Choosing N-representability conditions beyond P, Q and G: 5 electrons in 6 orbitals of H₂B···CH₃···H with C 1.70 Å from B and 2.27 Å from H8

The reacting complex H₂B···CH₃···H, with C 1.70 Å from B and 2.27 Å from H8, in a straight line. Bond lengths in Å: B–H6 1.16. We keep 5 electrons in 6 atom-centred combinations of ROHF/def2-SVP orbitals of the doublet, and freeze the other 12. They are 1 = sp(C→B), 2 = sp(B→C), 3 = sp(B→H6), 4 = s(H6), 5 = s(H8), 6 = p(B).

H = Σ h_pq E_pq + ½ Σ (pq|rs)(E_pq E_rs − δ_qr E_ps), where E_pq = a_p†a_q + b_p†b_q, and a and b annihilate up and down electrons. Our bounds are for this finite model, defined by these rounded integrals, with h_pq = h_qp, (pq|rs) = (qp|rs) = (rs|pq) and all others zero. All energies are in millihartree.
h11 = −1637, h22 = −1658, h33 = −1635, h44 = −1513, h55 = −1071, h66 = −1533, h12 = −360, h13 = −16, h14 = −31, h15 = 47, h23 = −110, h24 = −22, h25 = −10, h34 = −401, h35 = −3
(11|11) = 770, (11|22) = 437, (11|33) = 313, (11|44) = 229, (11|55) = 215, (11|66) = 319, (22|22) = 626, (22|33) = 509, (22|44) = 338, (22|55) = 146, (22|66) = 478, (33|33) = 640, (33|44) = 469, (33|55) = 128, (33|66) = 490, (44|44) = 833, (44|55) = 112, (44|66) = 343, (55|55) = 632, (55|66) = 132, (66|66) = 484
(12|12) = 14, (13|13) = 4, (15|15) = 2, (16|16) = 1, (23|23) = 50, (24|24) = 8, (26|26) = 52, (34|34) = 14, (36|36) = 59, (46|46) = 4
(11|12) = 4, (11|13) = −26, (11|14) = −2, (11|15) = 16, (11|23) = 17, (11|24) = 14, (11|34) = −10, (22|12) = 27, (22|13) = −2, (22|14) = −1, (22|15) = 7, (22|23) = 17, (22|24) = 19, (22|25) = 1, (22|34) = −15, (33|12) = 1, (33|13) = 13, (33|14) = −1, (33|15) = 4, (33|23) = 17, (33|24) = −1, (33|34) = 12, (33|35) = 1, (44|12) = −2, (44|13) = 10, (44|15) = 2, (44|23) = 17, (44|24) = −35, (44|34) = 16, (55|12) = −5, (55|13) = −5, (55|15) = 1, (55|23) = 4, (55|24) = 3, (55|25) = −4, (55|34) = −2, (55|35) = −1, (55|45) = −1, (66|12) = 6, (66|13) = 5, (66|14) = −1, (66|15) = 4, (66|23) = 7, (66|24) = 8, (66|34) = −6
(12|13) = −1, (12|23) = 4, (12|24) = 2, (12|25) = 1, (12|34) = −1, (13|15) = −1, (13|23) = −4, (13|24) = −1, (13|34) = 1, (14|23) = −1, (14|24) = −1, (16|26) = 1, (16|36) = 1, (23|24) = −5, (23|34) = 5, (24|34) = −3, (26|36) = 28, (26|46) = 2, (36|46) = 2

How cheaply can we bound the energy E of the lowest doublet to within 0.07? The variational 2-RDM (two-electron reduced density matrix) lower bound, or bootstrap, is a semidefinite program. Its unknowns are the one- and two-body moments (expectation values), and it minimizes ⟨H⟩ under conditions that the true state meets. The moments that it finds, the minimizer, need not be those of any state. They can be taken real, and averaged over spin rotations and the changes of orbitals' signs that leave H unchanged. For an open shell, averaging over rotations makes the program smaller but the bound weaker. We start with the sum rules ⟨N⟩ = 5, ⟨E_pq N⟩ = 5⟨E_pq⟩ and ⟨S²⟩ = ¾, and with ⟨O†O⟩ ≥ 0 for every O that removes two electrons (the P condition), adds two (Q) or moves one (G). At each step we try further conditions, going on to larger ones, up to a limit, if none gains much. We shortlist them by their results, and from that list keep the cheapest that meets the target, or else the cheapest that gains at least three quarters as much as the best.

For orbital 1, say, α1 = a1†a1, β1 = b1†b1, α1′ = 1 − α1, S1 is its spin, and s1 and d1 project on single and double occupation. A configuration lists the number of electrons in each orbital. The upper bound comes from a trial state, here the lowest doublet eigenvector, at −5921.296. Its main configurations, with their weights rounded down, are 111110 33.2%, 201110 15.9%, 110210 12.6%, 112010 11.3%, 021110 8.0%, 202010 5.8%. Numbers are computed in floating point unless they are called proved. Proved bounds are rounded outwards. Unproved energies and gains can be off by 1 in their last digit, as we round them so that they add up. Working uses the printed numbers, an expectation value given without working uses the unrounded moments, and a 0 may be a small number rounded.

Step 1. P, Q and G give −5923.131, which leaves a gap of 1.835. We show a few of the moments, rounded, in units of 10⁻⁴. We mostly pick ones that differ a lot from the trial state's, or that a test below depends on.
moment | meaning | trial state | minimizer
d6 | p(B) doubly occupied | 16 | 30
S1·S2 | spin correlation of sp(C→B) and sp(B→C) | −4295 | −4309
S1·S5 | spin correlation of sp(C→B) and s(H8) | −93 | −250
S4·S5 | spin correlation of s(H6) and s(H8) | −1 | 77
S5·S6 | spin correlation of s(H8) and p(B) | 0 | 9
E51 | an electron from sp(C→B) to s(H8) | −1007 | −1083
E62E63 | electrons from sp(B→C) to p(B) and from sp(B→H6) to p(B) | −144 | −220
Against the trial state, the minimizer changes the terms of H that move no electrons by −1.47. Among the others, it saves most on moving an electron from sp(C→B) to s(H8) (−1.08), then two electrons from sp(B→C) and sp(B→H6) to p(B) (−0.43).

To find the numbered tests, we scan thousands of simple inequalities at the minimizer, and pick a few that it breaks, favouring short ones with a large estimated gain.

(1) The spin of s(H8) can couple to p(B) only while that holds one electron, and S5·S6 is −¾ in a singlet and ¼ in a triplet. So S5·S6 ≤ ¼ s6.
⟨¼ s6 − S5·S6⟩ = ¼(0) − 9 = −9, which is impossible. The trial state gives 0.

(2) X = α1 + α2 + α5 − 1 takes integer values, so X(X − 1) ≥ 0.
⟨½X(X − 1)⟩ = ⟨1 − α1 − α2 − α5 + α1α2 + α1α5 + α2α5⟩ = 10000 − 5671 − 4306 − 5008 + 22 + 2741 + 2203 = −19, which is impossible. The trial state gives 4.7.

Erdahl's T1 condition is ⟨O†O + OO†⟩ ≥ 0 for any sum O of products of three annihilators. The three-body terms cancel. T2 is like T1, but for products of a creator followed by two annihilators. T2′ extends T2 by letting each of its two squares add its own single annihilators, on any of the same orbitals, to O. Braces limit O to some orbitals. Three sets in braces give the orbitals for each of O's three factors. We can ask that a few orbitals have a positive reduced density matrix, with only the electron numbers and spins that the other orbitals can complete. Its higher moments are new unknowns, shared with any other condition on those orbitals.
A condition's cost is its number of Lagrange multipliers: one for an equation or inequality, and r(r + 1)/2 for each spin block with r rows, which makes 2034 for P, Q and G. Its least eigenvalue is that of its matrix at the current minimizer, in the moments' units, with a row for each distinct product of operators. Its gain is the rise in the bound when we add it and solve again. A density matrix has a row for each allowed state. Higher moments are chosen to make the least eigenvalue as large as possible, even where kept conditions share them.
To search for good orbitals for a type of condition, we estimate the gains of many choices, solve with up to three of the most promising, and list the best. Other candidates may just take the orbitals of a numbered test. In all we solve with 18 conditions, and list 9.
condition | cost | least eigenvalue | gain
(1) alone | 1 | – | 0.010
density matrix of {5,6} | 15 | −4.3 | 0.010
(2) for every choice of orbitals | 20 | – | 0.071
density matrix of {1,2,5} | 104 | −4.5 | 0.290
T2 on {1,5}†{1,2}{1,5} | 126 | −20 | 0.071
T1 on {1,2}{2,5}{1,3,5} | 130 | −59 | 0.212
T1 on {1,2,3,5} | 220 | −59 | 0.251
density matrices of all pairs | 225 | −4.3 | 0.012
T2′ on {3,4,5}†{5}{3,4,5} | 252 | −42 | 0.093
We keep the density matrix of {1,2,5}, and the gap falls to 1.545.

Step 2.
moment | meaning | trial state | minimizer
S1·S4 | spin correlation of sp(C→B) and s(H6) | 61 | 106
S2·S3 | spin correlation of sp(B→C) and sp(B→H6) | 63 | 110
S2·S4 | spin correlation of sp(B→C) and s(H6) | −67 | −113
E51 | an electron from sp(C→B) to s(H8) | −1007 | −1034
E62E63 | electrons from sp(B→C) to p(B) and from sp(B→H6) to p(B) | −144 | −209

We solve with 14 conditions, and list 6.
condition | cost | least eigenvalue | gain
density matrix of {2,3,4} | 104 | −0.59 | 0.273
T2′ on {3,4}†{5}{3,4} | 115 | −32 | 0.003
T2 on {3,4}†{2,3}{2,4} | 126 | −2.8 | 0.010
T1 on {6}{1,2,3,4}{1,2,3,4} | 157 | −10 | 0.206
T1 on {1,2,3,5} | 220 | −4.8 | 0.035
T1 on {2,3,4,6} | 220 | −3.4 | 0.064
The last addition has cut the gain of T1 on {1,2,3,5} from 0.251 to 0.035. We keep the density matrix of {2,3,4}, and the gap falls to 1.272.

Step 3.
moment | meaning | trial state | minimizer
S1·S4 | spin correlation of sp(C→B) and s(H6) | 61 | 86
S1·S5 | spin correlation of sp(C→B) and s(H8) | −93 | −125
S3·S5 | spin correlation of sp(B→H6) and s(H8) | 1 | −18
E51 | an electron from sp(C→B) to s(H8) | −1007 | −1037
E62E63 | electrons from sp(B→C) to p(B) and from sp(B→H6) to p(B) | −144 | −207

We solve with 23 conditions, and list 9.
condition | cost | least eigenvalue | gain
density matrix of {2,3,6} | 104 | −0.47 | 0.230
T2′ on {1,2,4}†{3}{4} | 111 | −1.5 | 0.005
T1 on {6}{1,2,4}{2,3,4} | 126 | −8.5 | 0.199
T1 on {1,2,3,5} | 220 | −11 | 0.068
density matrices of all pairs | 225 | −4.2 | 0.002
T2 on {1,2,3,4}†{3}{1,2,4} | 378 | −13 | 0.215
T2 on {1,2,3,4}†{1,4}{2,3} | 664 | −13 | 0.231
T1 on {1,2,3,4,6} | 875 | −13 | 0.465
T2′ on {1,2,3,4}†{1,3,4}{1,3,4} | 1068 | −13 | 0.242
The last addition has raised the gain of T1 on {1,2,3,5} from 0.035 to 0.068. We keep T1 on {1,2,3,4,6}, and the gap falls to 0.807.

Step 4.
moment | meaning | trial state | minimizer
S1·S4 | spin correlation of sp(C→B) and s(H6) | 61 | 105
S3·S5 | spin correlation of sp(B→H6) and s(H8) | 1 | −46
S4·S5 | spin correlation of s(H6) and s(H8) | −1 | 45
E41 | an electron from sp(C→B) to s(H6) | 66 | 94
E51 | an electron from sp(C→B) to s(H8) | −1007 | −1044
Against the trial state, the minimizer changes the terms of H that move no electrons by −0.70. Among the others, it saves most on moving an electron from sp(C→B) to s(H8) (−0.50), then an electron from sp(C→B) to s(H6) (−0.20), then a pair from sp(B→C) to sp(B→H6) (−0.15).

We solve with 15 conditions, and list 6.
condition | cost | least eigenvalue | gain
T2 on {3,4,5}†{1,2}{1,5} | 276 | −4.2 | 0.014
T1 on {1,3}{1,3,4}{1,2,4,5} | 328 | −13 | 0.050
density matrix of {1,2,3,4} | 846 | −0.30 | 0.528
T1 on {1,2,3,4,5} | 875 | −24 | 0.284
T2′ on {1,2,4,5}†{1,2,4}{1,2,4} | 1068 | −4.5 | 0.175
T2′ on {1,2,3,4}†{1,3,4}{1,3,4} | 1068 | −4.7 | 0.053
We keep the density matrix of {1,2,3,4}, and the gap falls to 0.279.

Step 5. The unit is now 10⁻⁵.
moment | meaning | trial state | minimizer
S1·S5 | spin correlation of sp(C→B) and s(H8) | −929 | −1395
S2·S5 | spin correlation of sp(B→C) and s(H8) | 908 | 1314
S5·S6 | spin correlation of s(H8) and p(B) | 0 | 57
E51 | an electron from sp(C→B) to s(H8) | −10069 | −10306
E62E56 | electrons from sp(B→C) to p(B) and from p(B) to s(H8) | 3 | −88

(3) This tests the amplitude for moving an electron from sp(B→C) to s(H8) with the T2 operators u = b6†b5a6, v = α6a2 and w = β6a2, writing (u,v) for ⟨u†v + vu†⟩.
(u,u) = ⟨β5α6β6′ + β5′α6′β6⟩ = ⟨β6 + β5α6 − β5β6 − α6β6⟩ = 191 + 74 − 112 − 185 = −32, which is already impossible
(v,v) = ⟨α2α6 + α2′α6⟩ = ⟨α6⟩ = 191
(w,w) = ⟨α2β6 + α2′β6⟩ = ⟨β6⟩ = 191
(u,v) = ⟨−a6†b5†b6a2⟩ = 26
(u,w) = ⟨a6†b5†b6a2⟩ = −26
(v,w) = ⟨α6β6⟩ = 185
For O = 2u − v + w, (O,O) = 4(−32) + 191 + 191 − 4(26) + 4(−26) − 2(185) = −324, which is impossible. The trial state gives 0.

We solve with 19 conditions, and list 9.
condition | cost | least eigenvalue | gain
(3) with any coefficients | 6 | −54 | 0.004
T2 on {6}†{6}{1,2,3,5} | 46 | −100 | 0.007
density matrix of {2,5,6} | 104 | −9.3 | 0.005
T2′ on {6}†{6}{1,2,3,5} | 181 | −100 | 0.007
T1 on {3,5}{2,3,5}{1,2,3,4} | 328 | −43 | 0.013
T2′ on {2,5,6} | 606 | −104 | 0.005
T1 on {1,2,3,4,5} | 875 | −164 | 0.037
T2′ on {1,2,3,4,5}†{2,3}{1,2,5} | 2470 | −14 | 0.045
all of T1 | 2695 | −167 | 0.097
We keep all of T1, and the gap falls to 0.182.

Step 6.
moment | meaning | trial state | minimizer
d6 | p(B) doubly occupied | 164 | 179
S1·S5 | spin correlation of sp(C→B) and s(H8) | −929 | −1353
S2·S5 | spin correlation of sp(B→C) and s(H8) | 908 | 1277
S5·S6 | spin correlation of s(H8) and p(B) | 0 | 57
E51 | an electron from sp(C→B) to s(H8) | −10069 | −10244

(4) W = 3 S1·S6 − S5·S6 vanishes unless p(B) has an unpaired electron. If only orbital 1 has one too, W ≥ −9/4, and if only 5 has, W ≥ −¼. If both have, W is ½ in the quartet and −½ ± ½√13 in the doublets. So, rounding down, W ≥ −(19/8) s6.
⟨(19/8) s6 + 3 S1·S6 − S5·S6⟩ = (19/8)(1) + 3(−2) − 57 ≈ −61, which is impossible. The trial state gives 0.

We solve with 13 conditions, and list 10.
condition | cost | least eigenvalue | gain
T2 on {6}†{6}{1,2,5} | 27 | −81 | 0.004
density matrix of {1,5,6} | 104 | −7.2 | 0.003
T2′ on {6}†{6}{1,2,5} | 111 | −81 | 0.004
(4) for every choice of orbitals | 120 | – | 0.003
T2′ on {1,2,4,5} | 2928 | −15 | 0.063
T2′ on {1,2,3,4,5}†{1,2,3}{1,2,4} | 3705 | −13 | 0.037
T2 on {1,2,3,4,6}†{1,2,6}{2,4,5,6} | 6085 | −82 | 0.006
T2′ on {1,2,4,6}†{1,2,3,6}{1,4,5,6} | 9128 | −83 | 0.070
T2′ on {1,2,3,5,6} | 10455 | −83 | 0.091
T2 on {1,2,3,4,6}†{1,2,3,6}{1,2,4,5,6} | 14575 | −82 | 0.045
We keep T2′ on {1,2,4,6}†{1,2,3,6}{1,4,5,6}, and the gap falls to 0.112.

Step 7.
moment | meaning | trial state | minimizer
S1·S5 | spin correlation of sp(C→B) and s(H8) | −929 | −1204
S2·S5 | spin correlation of sp(B→C) and s(H8) | 908 | 1112
S4·S5 | spin correlation of s(H6) and s(H8) | −11 | 95
E51 | an electron from sp(C→B) to s(H8) | −10069 | −10172
E62E63 | electrons from sp(B→C) to p(B) and from sp(B→H6) to p(B) | −1437 | −1499
Against the trial state, the minimizer changes the terms of H that move no electrons by −0.082. Among the others, it saves most on moving an electron from sp(C→B) to s(H8) (−0.148).

We solve with 3 conditions, and list 2.
condition | cost | least eigenvalue | gain
density matrix of {1,2,3,5} | 846 | −0.29 | 0.070
T2′ on {1,2,3,5,6} | 10455 | −10 | 0.034
We keep the density matrix of {1,2,3,5}, and the gap falls to 0.042.

These seven additions cost 14598, and meet the target. Leaving out each addition in turn would lose 0.000, 0.000, 0.000, 0.046, 0.018, 0.017 and 0.070. So T2′ on {1,2,4,6}†{1,2,3,6}{1,4,5,6}, the costliest that the target can spare, could now be dropped, which would save 9128 and leave a gap of 0.059. For comparison, P, Q and G would leave 0.535 with all of T1 at a cost of 2695, or 0.016 with all of T2′ at a cost of 30201.

For the member of the multiplet with Sz = S, which S₊ annihilates, instead of the average over rotations, P, Q and G alone would cost 5772 and leave an energy gap of 1.344.

For the conditions that we kept, the Lagrange multipliers write H as a constant plus terms with nonnegative expectation values (a sum-of-squares certificate, too long to print). Rounding them and the trial state, checking in exact arithmetic and rounding the result outwards proves −5921.339 ≤ E ≤ −5921.295.
Evaluating the certificate in the trial state shows where the remaining gap is, rounded so as to add up: 0.002 in P, 0.007 in Q, 0.006 in G, 0.002 in the density matrix of {1,2,3,4}, 0.011 in all of T1, 0.010 in T2′ on {1,2,4,6}†{1,2,3,6}{1,4,5,6} and 0.004 in the density matrix of {1,2,3,5}. The other conditions have under 0.001 each.